Certifying the spin gap of a C₁₆H₁₂ hydrocarbon with two hexagons and one octagon in the Pariser–Parr–Pople model

The molecule is C₁₆H₁₂, with the SMILES C1=CC=Cc2cc3ccccc3cc2C=C1. Its 16 carbons, numbered in that order, have one π orbital each, and the 18 bonds are 1–2–…–16, 1–16, 5–14 and 7–12. The Hamiltonian is H = −t Σ hᵢⱼ + U Σ nᵢ↑nᵢ↓ + Σ Vᵢⱼ(nᵢ − 1)(nⱼ − 1), where hᵢⱼ = Σσ (c†ᵢσ cⱼσ + h.c.) hops along a bond. Here t = 2.4 eV and U = 11.26 eV. The geometry is idealized as flat, with bonds of 1.4 Å and regular rings. The last sum has each pair of atoms once. At r Å apart, Vᵢⱼ is Ohno's form U/√(1 + (Ur/14.4)²) rounded to 0.01 eV, which at the shortest distances gives 7.59 eV at 1.40 Å, 5.62 eV at 2.22 Å and 5.25 eV at 2.425 Å.

For 16 π electrons in this finite lattice model, E(M) is the lowest energy with Sᶻ = M, that is, with total spin at least M. Is the ground state a singlet, and by what margin?

Bounds are rounded outwards (lower ones down, upper ones up). Gaps and ratios come from the rounded numbers.

The Hückel levels are ±5.7693, ±4.8000, ±3.8833, ±3.7032, ±2.9048, ±2.7767, ±1.4833 and ±0.4621 eV, so 16 free electrons close a shell below a gap of 0.9242 eV. Atoms 1, 3, 5, 7, 9, 11, 13 and 15 form one sublattice, against eight in the other, so Ovchinnikov's rule suggests S = 0.

Free electrons have −51.57 eV at M = 0 and −50.64 eV at M = 1. With the interaction, matrix-product states of bond dimension 200 give E(0) ≤ −37.340 eV and E(1) ≤ −36.476 eV.

The trial states suggest Δ = E(1) − E(0) ≈ 0.864 eV, but a positive lower bound on Δ needs a lower bound on E(1) above −37.340 eV. We minimize ⟨H⟩ over moments for which ⟨A†B⟩ is a positive semidefinite matrix, and verify the dual solution in interval arithmetic. The sector enters as ⟨A†Z⟩ = 0 for Z = Σnᵢ − 16 and, for M = 1, the total Sᶻ − 1. Moments are averaged over particle–hole conjugation and the twofold symmetry of H. Rung 0 draws A and B from 1, cᵢσ, nᵢ, nᵢ↑nᵢ↓, cᵢ↑cᵢ↓ and the spins Sᵢ, and each later rung adds a family, all together with adjoints, spin-rotated images and i ↔ j.

rung | added | moments | seconds | E(0) ≥ | E(1) ≥ | Δ ≥ | Δ ≤
0 | – | 300 and 520 | 0.5 | −51.566 | −50.642 | −13.302 | 15.090
1 | nᵢ↓cᵢ↑ on the 16 atoms | 392 and 704 | 0.8 | −45.043 | −44.258 | −6.918 | 8.567
2 | c†ᵢσ cⱼσ′ and cᵢσ cⱼσ′ on the 18 bonds | 980 and 2021 | 8.0 | −40.593 | −39.407 | −2.067 | 4.117
3 | Sᶻᵢcⱼ↑ + S⁻ᵢcⱼ↓ on the 18 bonds | 1368 and 2790 | 16 | −39.796 | −38.873 | −1.533 | 3.320
4 | nᵢcⱼ↑ on the 18 bonds | 2014 and 4087 | 56 | −39.142 | −38.259 | −0.919 | 2.666

No rung proves Δ > 0: the last leaves 1.783 eV between the bounds on E(1), which is 2.1 times the expected gap. The differences of each rung's two lower bounds, 0.785, 1.186, 0.923 and 0.883 eV from rung 1 on, are only estimates. At rung 2, a rotation-invariant mixture with only ⟨S²⟩ ≥ 2 has 980 moments and gives E(1) ≥ −40.406 eV, a loss of 0.999 eV.

Some uncertified moments at rung 4, beside the symmetry-averaged trial states', are:

moment | M = 0, optimum | M = 0, trial | M = 1, optimum | M = 1, trial
⟨Sᶻ₁⟩ | 0.000 | 0.000 | 0.095 | 0.137
⟨Sᶻ₃⟩ | 0.000 | 0.000 | 0.054 | 0.040
⟨Sᶻ₄⟩ | 0.000 | 0.000 | 0.136 | 0.210
⟨Sᶻ₅⟩ | 0.000 | 0.000 | 0.028 | 0.016
⟨Sᶻ₆⟩ | 0.000 | 0.000 | 0.094 | 0.065
⟨Sᶻ₇⟩ | 0.000 | 0.000 | 0.018 | 0.014
⟨Sᶻ₈⟩ | 0.000 | 0.000 | 0.045 | 0.008
⟨Sᶻ₉⟩ | 0.000 | 0.000 | 0.030 | 0.011
⟨h₁₂⟩ | 1.320 | 1.511 | 1.083 | 0.912
⟨h₁,₁₆⟩ | 1.058 | 0.827 | 1.224 | 1.326
⟨h₃₄⟩ | 1.352 | 1.555 | 1.151 | 1.075
⟨h₄₅⟩ | 0.946 | 0.691 | 1.044 | 0.974
⟨h₅₆⟩ | 1.241 | 1.381 | 1.135 | 1.219
⟨h₅,₁₄⟩ | 0.897 | 0.937 | 0.892 | 0.846
⟨h₆₇⟩ | 1.081 | 0.978 | 1.091 | 1.073
⟨h₇₈⟩ | 1.078 | 1.068 | 1.078 | 1.026

For the plain Hubbard model on the same graph, in units of t, the first rungs give these lower bounds on Δ.

model | E(0) ≤ | E(1) ≤ | difference | rung 1 | rung 2
Hubbard, U = 1t | −17.762 | −17.450 | 0.312 | 0.036 | 0.036
Hubbard, U = 2t | −14.630 | −14.335 | 0.295 | −0.497 | −0.494
Hubbard, U = 4t | −10.078 | −9.798 | 0.280 | −1.323 | −1.298